Relaxation of a shock in a biased exclusion process with up to 2 particles a site

A particle hops from a site with a to a neighbour with b at rate u(a)v(b) times 25/26 to the right and 1/26 to the left, where u(1…2) = 1, 3 and v(0…1) = 4, 1. Detailed balance makes minus the generator similar to a symmetric H = Σhᵢ on the infinite chain. Bound Δ, the infimum of its positive spectrum over finite changes to the empty chain, the full chain and the kink that is empty on the left and full on the right.

All bounds are rounded outwards (lower ones down, upper ones up). The percentage width comes from the printed bounds, as does the percentage after “at least”, which is rounded down.

By occupations, minus the generator has these nonzero blocks on one bond:
01 10: [[2,−2], [−50,50]]/13, eigenvalues 0, 4
02 11 20: [[12,−12,0], [−25,26,−1], [0,−300,300]]/26, characteristic polynomial x(169x² − 2197x + 2778), eigenvalues 0, 1.42, 11.6
12 21: [[3,−3], [−75,75]]/26, eigenvalues 0, 3
The largest eigenvalue of any block is at most 58/5. The slowest blocks on two bonds are
001 010 100: [[2,−2,0], [−50,52,−2], [0,−50,50]]/13, eigenvalues 0, 42/13, 62/13
002 011 020 101 110 200: [[12,−12,0,0,0,0], [−25,30,−1,−4,0,0], [0,−300,312,0,−12,0], [0,−100,0,104,−4,0], [0,0,−25,−100,126,−1], [0,0,0,0,−300,300]]/26, eigenvalues 0, 1.36, 3.70, 5.24, 11.6, …
012 021 102 111 120 201 210: [[7,−3,−4,0,0,0,0], [−75,87,0,−12,0,0,0], [−100,0,112,−12,0,0,0], [0,−25,−25,52,−1,−1,0], [0,0,0,−300,303,0,−3], [0,0,0,−300,0,304,−4], [0,0,0,0,−75,−100,175]]/26, eigenvalues 0, 1.59, 3.58, 4.66, 6.56, …
022 112 121 202 211 220: [[12,−12,0,0,0,0], [−25,29,−3,−1,0,0], [0,−75,78,0,−3,0], [0,−300,0,312,−12,0], [0,0,−75,−25,101,−1], [0,0,0,0,−300,300]]/26, eigenvalues 0, 1.35, 2.87, 4.10, 11.6, …
122 212 221: [[3,−3,0], [−75,78,−3], [0,−75,75]]/26, eigenvalues 0, 63/26, 93/26

Upper bounds. A lone particle or hole has the band w(1 − (5/13)cos k), with w = 4 or 3, so Δ ≤ 24/13. A kink's sector has exactly one zero mode, so by min–max the second level of any truncation is at least Δ. The configurations …0022…, …001122…, …0010122…, …002022…, …0012122… give [[12,−12,0,0,0], [−25,33,−4,−1,−3], [0,−100,111,0,0], [0,−300,0,324,0], [0,−75,0,0,85]]/26, whose lowest level is about 0.00991 and whose second is at most 1.352. A droplet, a few particles in the empty chain or holes in the full one, has no zero mode, so its first level counts. It is taken up to translation, at k = 0. Keeping more and more configurations:
sector of | configurations kept | Δ ≤ | seconds, including any abandoned larger truncations
…0022… | 5, 19, 147 | 1.352, 1.2799, 1.27348 | 0.8
…00122… | 6, 22, 164 | 1.88, 1.47, 1.45 | 0.7
…00200… | 3, 5, 9, 15, 31 | 4.16, 4.05, 4.05, 4.05, 4.05 | 0.05
…002100… | 8, 19, 53, 134, 526 | 5.10, 5.04, 5.03, 5.03, 5.03 | 1
…22022… | 3, 5, 9, 15, 31 | 3.31, 3.21, 3.20, 3.20, 3.20 | 0.04
…220122… | 8, 19, 53, 134, 526 | 4.27, 4.19, 4.19, 4.19, 4.19 | 1

Lower bounds. Let εₘ be the least nonzero level of m consecutive terms with open ends. Terms more than 1 apart commute, so their products are ≥ 0, and ‖h‖ ≤ 58/5. Squaring the block and adding its translates, as Knabe did, then gives Δ ≥ (mεₘ − 58/5)/(m − 1), which no length below makes positive. Gosset and Mozgunov's weights j(m + 1 − j) on the terms give (28/27)(ε₆ − 87/70) at m = 6. More flexibly, a semidefinite program makes Σᵢⱼhᵢhⱼ/(m − |i − j|) − γΣhᵢ/m + Y⊗1 − 1⊗Y ≥ 0 on the block, where Y acts on the excited states of m − 1 terms, within each class of strings that they connect. Over all translates Y cancels and only distant products are missing, so H² ≥ γH and Δ ≥ γ.
m | largest matrix | εₘ ≥ | particles in it | Gosset–Mozgunov | unknowns in Y | γ | seconds
2 | 7 | 1.347 | 4 | none | 5 | 1.2662 | 0.04
3 | 19 | 1.289 | 4 | none | 57 | 1.2722 | 0.05
4 | 51 | 1.280 | 6 | none | 513 | 1.27337 | 0.2
5 | 141 | 1.275 | 6 | none | – | not run | 0.06
6 | 393 | 1.274 | 8 | 0.0322 | – | not run | 0.4

What mattered at m = 4. Each version of that inequality is limited by a worst block state (uncertified), whose products at distance 0, 1, … add up to about the best γ, in units of its energy. With Y = 0 it has 4, 84, 10, 2% of its energy on successive terms, whereas Y forces equal shares.
version | % of its energy in the leading parts of h, by particles n on the bond | products by distance | γ
Y = 0 | n = 2: 84, n = 3: 12, n = 1: 4 | 1.713, −0.551, 0.001, ≈0 | 1.16
no products beyond distance 1 | n = 2: 91, n = 3: 6, n = 1: 3 | 1.601, −0.329 | 1.27270
full | n = 2: 91, n = 3: 6, n = 1: 3 | 1.601, −0.328, 0.0004, ≈0 | 1.27337

So 1.27337 ≤ Δ ≤ 1.27348, a width of 0.0086% of the upper bound. The sector of …0022… therefore has a level at least 31% below the lone particle's and hole's bands.